Anticommutation bounds for the XYZ model on a fan of 3 triangles

With Pauli matrices X, Y, Z on 5 sites, H is the sum of
XᵢXⱼ + 2YᵢYⱼ − 4ZᵢZⱼ on i–j = 1–2, 1–5, 2–3, 2–5, 3–4, 3–5, 4–5
Bound its lowest eigenvalue E₀.

Bounds, including those on the stars' eigenvalues, are rounded outwards (lower ones down, upper ones up). Percentages come from the printed bounds.

The 21 terms alone give E₀ ≥ −7×1 − 7×2 − 7×4 = −49. If strings P anticommute in pairs, (Σ cP)² = Σ c². Split H into such groups, and add up their minima:
  X₁X₂ − 4Z₁Z₅ + 2Y₂Y₅ ≥ −√21
  2Y₁Y₂ + X₂X₃ − 4Z₂Z₅ ≥ −√21
  −4Z₁Z₂ + 2Y₂Y₃ + X₂X₅ ≥ −√21
  X₁X₅ − 4Z₃Z₅ + 2Y₄Y₅ ≥ −√21
  2Y₁Y₅ − 4Z₄Z₅ ≥ −√20
  −4Z₂Z₃ + 2Y₃Y₄ + X₃X₅ ≥ −√21
  X₃X₄ ≥ −1
  −4Z₃Z₄ + 2Y₃Y₅ + X₄X₅ ≥ −√21
So E₀ ≥ −6×√21 − √20 − 1 ≥ −32.968.

Halving some terms between two groups does better:
  X₁X₂ + Y₁Y₅ − 2Z₂Z₅ ≥ −√6
  2Y₁Y₂ − 4Z₁Z₅ + X₂X₅ ≥ −√21
  −4Z₁Z₂ + X₂X₃ + 2Y₂Y₅ ≥ −√21
  X₁X₅ − 4Z₃Z₅ + 2Y₄Y₅ ≥ −√21
  Y₁Y₅ − 2Z₂Z₅ + X₄X₅ ≥ −√6
  2Y₂Y₃ − 4Z₃Z₄ + 0.5X₃X₅ ≥ −4.5
  −4Z₂Z₃ + 2Y₃Y₄ + 0.5X₃X₅ ≥ −4.5
  X₃X₄ + 2Y₃Y₅ − 4Z₄Z₅ ≥ −√21
So E₀ ≥ −2×√6 − 4×√21 − 2×4.5 ≥ −32.230.

Or split H into stars, each with half of each of one site's bonds. Their lowest eigenvalues are at least −4.14 for {1,4}, −6.146 for {2,3} and −8.097 for {5}, so E₀ ≥ −28.669.

From above, take a stabilizer state with Z₁Z₂ = Z₁Z₅ = Z₂Z₃ = Z₃Z₄ = +1. Then Z₂Z₅ = Z₁Z₂·Z₁Z₅ = +1, Z₃Z₅ = Z₁Z₂·Z₁Z₅·Z₂Z₃ = +1 and Z₄Z₅ = Z₁Z₂·Z₁Z₅·Z₂Z₃·Z₃Z₄ = +1. The other 14 terms average 0, as each anticommutes with one of these (X₁X₂ with Z₁Z₅, Y₁Y₂ with Z₁Z₅, X₁X₅ with Z₁Z₂, Y₁Y₅ with Z₁Z₂, X₂X₃ with Z₁Z₂, Y₂Y₃ with Z₁Z₂, X₂X₅ with Z₁Z₂, Y₂Y₅ with Z₁Z₂, …). So E₀ ≤ −7×4 = −28.

Diagonalization certifies −28.19307 ≤ E₀ ≤ −28.19306. Relative to that upper bound, the groups are 14% off, the stars 1.7% and the stabilizer state 0.68%. A moment bound minimizes ⟨H⟩ requiring only ⟨O†O⟩ ≥ 0, for O in the span of 1 and:
  the 15 single Paulis (18 moments after symmetry): E₀ ≥ −39.594, 40% off
  the 21 terms, knowing only which anticommute (Lovász): E₀ ≥ −32.079, 14% off
  the terms, with their true products (48 moments): E₀ ≥ −28.257, 0.23% off
  + all strings on a site or bond (75 moments): E₀ ≥ −28.227, 0.12% off
  + products of touching terms (75 moments, 0.1 s): E₀ ≥ −28.1931, <0.001% off
  + products of any two terms (75 moments, 0.3 s): E₀ ≥ −28.1931, <0.001% off

Uncertified means of each type of term:
term | Lovász | last relaxation | a ground state
XX | −0.218 | 0.056 | 0.056
YY | −0.436 | −0.054 | −0.054
ZZ | 0.873 | 0.994 | 0.994